Stark shift of 3-methylenecyclobutanone at 8 kV/cm

Treat 3-methylenecyclobutanone (SMILES C=C1CC(=O)C1) as a rigid rotor with principal axes a, b and c, ignoring nuclear spin. Its calculated dipole (B3LYP/def2-SVPD) is 2.72 D along the a axis. With no angular momentum about the field, a state is a function of the field's direction n = (x, y, z) in the frame (a, b, c). In GHz, with its rounded rotational constants, a coupling of 0.5034 per D·kV/cm and L = −i n×∇ on the unit sphere,

H = 10.7 L_x² + 2.55 L_y² + 2.12 L_z² − 11x.

Bound its lowest eigenvalue E, and how well 8 kV/cm orients the dipole. All claims are about this model, not about experiment.

Bounds, including derived ones and any figure marked "at least", are rounded outwards (lower ones down, upper ones up). Gaps and percentages come from the printed bounds.

The field term alone gives E ≥ −11. To use the kinetic energy, take Barta's bound E ≥ min Hψ/ψ with ψ = exp(k·n). The linear part of this local energy is (4.67k_x − 11)x, when k_y = k_z = 0, and the rest is −10.7(n×k)_x² − 2.55(n×k)_y² − 2.12(n×k)_z². Cancelling the linear part, with k ≈ (2.36, 0, 0), proves E ≥ −14.15, worse than before. The better choice k = (1.2, 0, 0) has

Hψ/ψ ≈ −5.396x − 3.0528y² − 3.672z².

Add 3.673(x² + y² + z² − 1), which is zero, and complete the squares:

3.673(x − 0.7345)² + 0.6202y² + 0.001z² − 5.6548.

Done in exact fractions, this gives E ≥ −5.655.

From above, k = (1.5, 0, 0) has |⟨n⟩| = coth 2|k| − 1/(2|k|) = 0.671636, with |k| = 1.50000, and energy (0.671636/1.50000)(2.335·1.5² − 11·1.5). Hence E ≤ −5.035.

For a convergent ladder, keep the spherical harmonics up to J, and within the rest replace the field term by its minimum, −11. That lowers H and leaves only shell J + 1 coupled; higher shells lie above 2.12(J + 2)(J + 3) − 11. At J = 0 the coupled levels solve E = −11²/[3(−6.33 − E)], the rest of shell 1 lies at 1.82 and 2.25, and the bound is the least of all these.

J | lower | Ritz (upper) | gap/|E| | time
0 | −11 | 0 | 217% | 5 ms
1 | −5.9 | −4.4 | 30% | 4 ms
2 | −5.086 | −5.035 | 1.0% | 5 ms
3 | −5.06905 | −5.06823 | 0.016% | 5 ms
4 | −5.0688779 | −5.0688717 | 0.00012% | 9 ms
5 | −5.0688770 | −5.0688769 | 2.0×10⁻⁶% | 10 ms

So the exponentials miss E by 12% from below and 0.67% from above, and the ladder passes them at J = 2 and J = 3. Second-order perturbation theory, −(11²/4.67)/3 = −8.64, is too low by at least 3.5. Harmonic libration about the field, with quanta 6.829 and 7.490, gives half their sum less 11, or −3.841, too high by at least 1.2.

E is concave in the field, and its slope against the relative field is −11⟨cos⟩, for the angle between dipole and field. At 7.92 and 8.08 kV/cm it is at least −4.99534 and −5.14262, against at most −5.06887 midway. So (−4.99534 + 5.06887)/0.01 ≤ 11⟨cos⟩ ≤ (−5.06887 + 5.14262)/0.01, and for 3-methylenecyclobutanone ⟨cos⟩ lies in [0.6684, 0.6705]. The next eigenvalue of this H, 4.67 above E without a field, lies in [6.153590, 6.153592] by the last row's matrices, which is 11.2224 to 11.2225 above it.

Gaps and ratios use the printed bounds unless stated. Intermediate decimals and uncertified values are each rounded from full precision, but the libration estimate uses the printed ones. The comparisons with E use the table's best bounds, which are tighter than the worked exponentials'.